The hyperfine ground state of a trapped electron with 72 nuclei

A spin 1/2, S₁, has H = Σ A S₁·I (model values, MHz) with 24 × ¹⁹F (I = 1/2, A = 10), 24 × ³⁵Cl (I = 3/2, A = 3) and 24 × ¹⁹F (I = 1/2, A = 1). Bound the lowest energy E₀.

Bounds are rounded outwards (lower ones down, upper ones up), term by term in the sums for δ. Errors come from the printed bounds.

E₀ is at least the sum of the minima of H's parts, and for spins a ≤ b a dot product lies between −a(b+1) and ab. Nucleus by nucleus, E₀ ≥ −24×10×(1/2)×(1/2 + 1) − 24×3×(1/2)×(3/2 + 1) − 24×1×(1/2)×(1/2 + 1) = −288.

Call the groups' total spins S₂ to S₄. A star of bonds has no sign problem, so by Perron–Frobenius the ground state has each at its largest size, K = 24×1/2 = 12 for S₂, 24×3/2 = 36 for S₃ and 24×1/2 = 12 for S₄. Lieb–Mattis gives its total spin, S = |12 + 36 + 12 − 1/2| = 119/2. The collinear state gives E₀ ≤ −(1/2)×(10×12 + 3×36 + 1×12) = −120, and group by group E₀ ≥ −10×(1/2)×(12 + 1) − 3×(1/2)×(36 + 1) − 1×(1/2)×(12 + 1) = −127.

Slice the couplings into nested layers, each with one coupling to a sum of spins S(…):
  7 S₁·S₂ ≥ −7×(1/2)×(12 + 1) = −45.5
  2 S₁·S(2,3) ≥ −2×(1/2)×(48 + 1) = −49
  S₁·S(2,3,4) ≥ −1×(1/2)×(60 + 1) = −30.5
So E₀ ≥ −125.

For spin 1/2 and A > 0 the ground state has every group up and the central spin down, mixed with single flip-flops. Its energy is −ΣAK/2 − δ, where the secular equation reads δ = Σ A²K/(2ΣAK + 2δ − A). Here 2ΣAK = 480 and A²K = 10²×12 = 1200, 3²×36 = 324, 1²×12 = 12. The right side falls with δ, so upper and lower bounds alternate, starting from half the largest A:
  δ ≤ 5 gives δ ≥ 1200/480 + 324/487 + 12/489 ≥ 2.5 + 0.665 + 0.024 = 3.189
  δ ≥ 3.189 gives δ ≤ 1200/476.378 + 324/483.378 + 12/485.378 ≤ 2.52 + 0.671 + 0.025 = 3.216
So E₀ ≥ −(480/4 + 3.216) = −123.216, and E₀ ≤ −123.189.

From above, couple spins of sizes a and b to c (a ⊗ b → c), step by step. In a coupled state Sᵢ acts as gᵢS(X) (projection theorem), with g = 1 at first. Joining X to Y adds the energy G times the product S(X)·S(Y), where G = Σ A gᵢgⱼ over the bonds between them:
  Align S(2,3) to 48: g = 1/4 for spin 12 and 3/4 for spin 36.
  S₁ with S(2,3), 1/2 ⊗ 48 → 95/2: product (2303.75 − 0.75 − 2352)/2 = −24.5, G = 10×(1/4) + 3×(3/4) = 4.75, energy −116.375; g scales by (0.75 − 24.5)/2303.75 = −1/97 and 98/97.
  S(1,2,3) with S₄, 95/2 ⊗ 12 → 119/2: product (3599.75 − 2303.75 − 156)/2 = 570, G = 1×(−1/97) = −1/97, energy −570/97.
So E₀ ≤ −116.375 − 570/97 < −122.25, with S = 119/2.

Diagonalizing 4 states certifies −123.2137 ≤ E₀ ≤ −123.2136 MHz. Measured from the upper end, and relative to the 3.2136 that it gains below the collinear state, the errors are 5128% for nuclei, 118% for groups, 56% for layers, 0.075% for δ's lower bound on E₀ and 30% for the coupled state. At total Sᶻ = 119/2, ⟨Sᶻ⟩ ≈ −0.487 for S₁, 11.990 for S₂, 35.997 for S₃ and 12.000 for S₄.